Diamagnetism and the Landau bound combined

(a) A particle in the plane has H = Π² + V, where Π = p − A and ħ = 2m = 1. The field curl A is B = 2r², and V = 3r² − 3r. Enclose its lowest energy E₀ over all angular momenta.
(b) As in (a), with B = 4r².
(c) As in (a), with B = 8r².

Bounds are rounded outwards (lower ones down, upper ones up). Gaps and percentages come from the rounded numbers as printed.

(a) As [Π₁, Π₂] = iB, Π² − B is a square. By the diamagnetic inequality also Π² ≥ div W − W² for any radial field W, with div W = W′ + W/r. Mixing them in shares θ and 1 − θ gives H ≥ U = V + θB + (1 − θ)(div W − W²).

θ = 1 has U = 5r² − 3r, and
  U + 9/20 = 5r² − 3r + 9/20 = 5(r − 3/10)² ≥ 0
so E₀ ≥ −9/20 = −0.45.

θ = 0 with W = 5r/4 has
  U = 3r² − 3r + (5/2 − 25r²/16) = 23r²/16 − 3r + 5/2
  U − 43/46 = 23r²/16 − 3r + 36/23 = (23/16)(r − 24/23)² ≥ 0
so E₀ ≥ 43/46 > 0.93.

θ = 1/4 with W = 3r/2 has
  U = 3r² − 3r + (1/4)·2r² + (3/4)(3 − 9r²/4) = 29r²/16 − 3r + 9/4
  U − 1 = 29r²/16 − 3r + 5/4 = (9/5)(r − 5/6)² + r²/80 ≥ 0
so E₀ ≥ 1.

Upper bound. Take A azimuthal, of size r³/2. Radial states see the potential r⁶/4 + 3r² − 3r. The state ψ = e^(−a²r²/2) has ⟨rⁿ⁺²⟩/⟨rⁿ⟩ = (n + 2)/(2a²) and ⟨r⟩ = √π/(2a), and kinetic energy a². So ⟨H⟩ = a² + 3/(2a⁶) + 3/a² − 3√π/(2a), which has a minimum near a = 1.30, and a = 4/3 gives E₀ ≤ 16/9 + 2187/8192 + 27/16 − 9√π/8 < 1.74.

So 1.00 ≤ E₀ ≤ 1.74, a gap of 39% of ⟨Π²⟩ (1.92). Numerically (uncertified) E₀ ≈ 1.666. On the same scale the lower bounds −0.45, 0.93 and 1.00 miss it by 110%, 38% and 35%, and the upper by 3.9%.

(b) θ = 1 has U = 7r² − 3r, and
  U + 9/28 = 7r² − 3r + 9/28 = 7(r − 3/14)² ≥ 0
so E₀ ≥ −9/28 > −0.33.

θ = 0 with W = r has
  U = 3r² − 3r + (2 − r²) = 2r² − 3r + 2
  U − 7/8 = 2r² − 3r + 9/8 = 2(r − 3/4)² ≥ 0
so E₀ ≥ 7/8 > 0.87.

θ = 1/3 with W = 2r has
  U = 3r² − 3r + (1/3)·4r² + (2/3)(4 − 4r²) = 5r²/3 − 3r + 8/3
  U − 79/60 = 5r²/3 − 3r + 27/20 = (5/3)(r − 9/10)² ≥ 0
so E₀ ≥ 79/60 > 1.31.

Upper bound. Take A azimuthal, of size r³. Radial states see the potential r⁶ + 3r² − 3r. The state ψ = e^(−a²r²/2) has ⟨rⁿ⁺²⟩/⟨rⁿ⟩ = (n + 2)/(2a²) and ⟨r⟩ = √π/(2a), and kinetic energy a². So ⟨H⟩ = a² + 6/a⁶ + 3/a² − 3√π/(2a), which has a minimum near a = 1.48, and a = 3/2 gives E₀ ≤ 9/4 + 128/243 + 4/3 − √π = 3995/972 − √π < 2.34.

So 1.31 ≤ E₀ ≤ 2.34, a gap of 39% of ⟨Π²⟩ (2.63). Numerically (uncertified) E₀ ≈ 2.213. On the same scale the lower bounds −0.33, 0.87 and 1.31 miss it by 97%, 51% and 34%, and the upper by 4.8%.

(c) θ = 1 has U = 11r² − 3r, and
  U + 9/44 = 11r² − 3r + 9/44 = 11(r − 3/22)² ≥ 0
so E₀ ≥ −9/44 > −0.21.

θ = 0 with W = r has
  U = 3r² − 3r + (2 − r²) = 2r² − 3r + 2
  U − 7/8 = 2r² − 3r + 9/8 = 2(r − 3/4)² ≥ 0
so E₀ ≥ 7/8 > 0.87.

θ = 1/2 with W = 3r has
  U = 3r² − 3r + (1/2)·8r² + (1/2)(6 − 9r²) = 5r²/2 − 3r + 3
  U − 21/10 = 5r²/2 − 3r + 9/10 = (5/2)(r − 3/5)² ≥ 0
so E₀ ≥ 21/10 = 2.1.

Upper bound. Take A azimuthal, of size 2r³. Radial states see the potential 4r⁶ + 3r² − 3r. The state ψ = e^(−a²r²/2) has ⟨rⁿ⁺²⟩/⟨rⁿ⟩ = (n + 2)/(2a²) and ⟨r⟩ = √π/(2a), and kinetic energy a². So ⟨H⟩ = a² + 24/a⁶ + 3/a² − 3√π/(2a), which has a minimum near a = 1.72, and a = 5/3 gives E₀ ≤ 25/9 + 17496/15625 + 27/25 − 9√π/10 < 3.39.

So 2.10 ≤ E₀ ≤ 3.39, a gap of 35% of ⟨Π²⟩ (3.69). Numerically (uncertified) E₀ ≈ 3.158. On the same scale the lower bounds −0.21, 0.87 and 2.10 miss it by 91%, 62% and 29%, and the upper by 6.3%.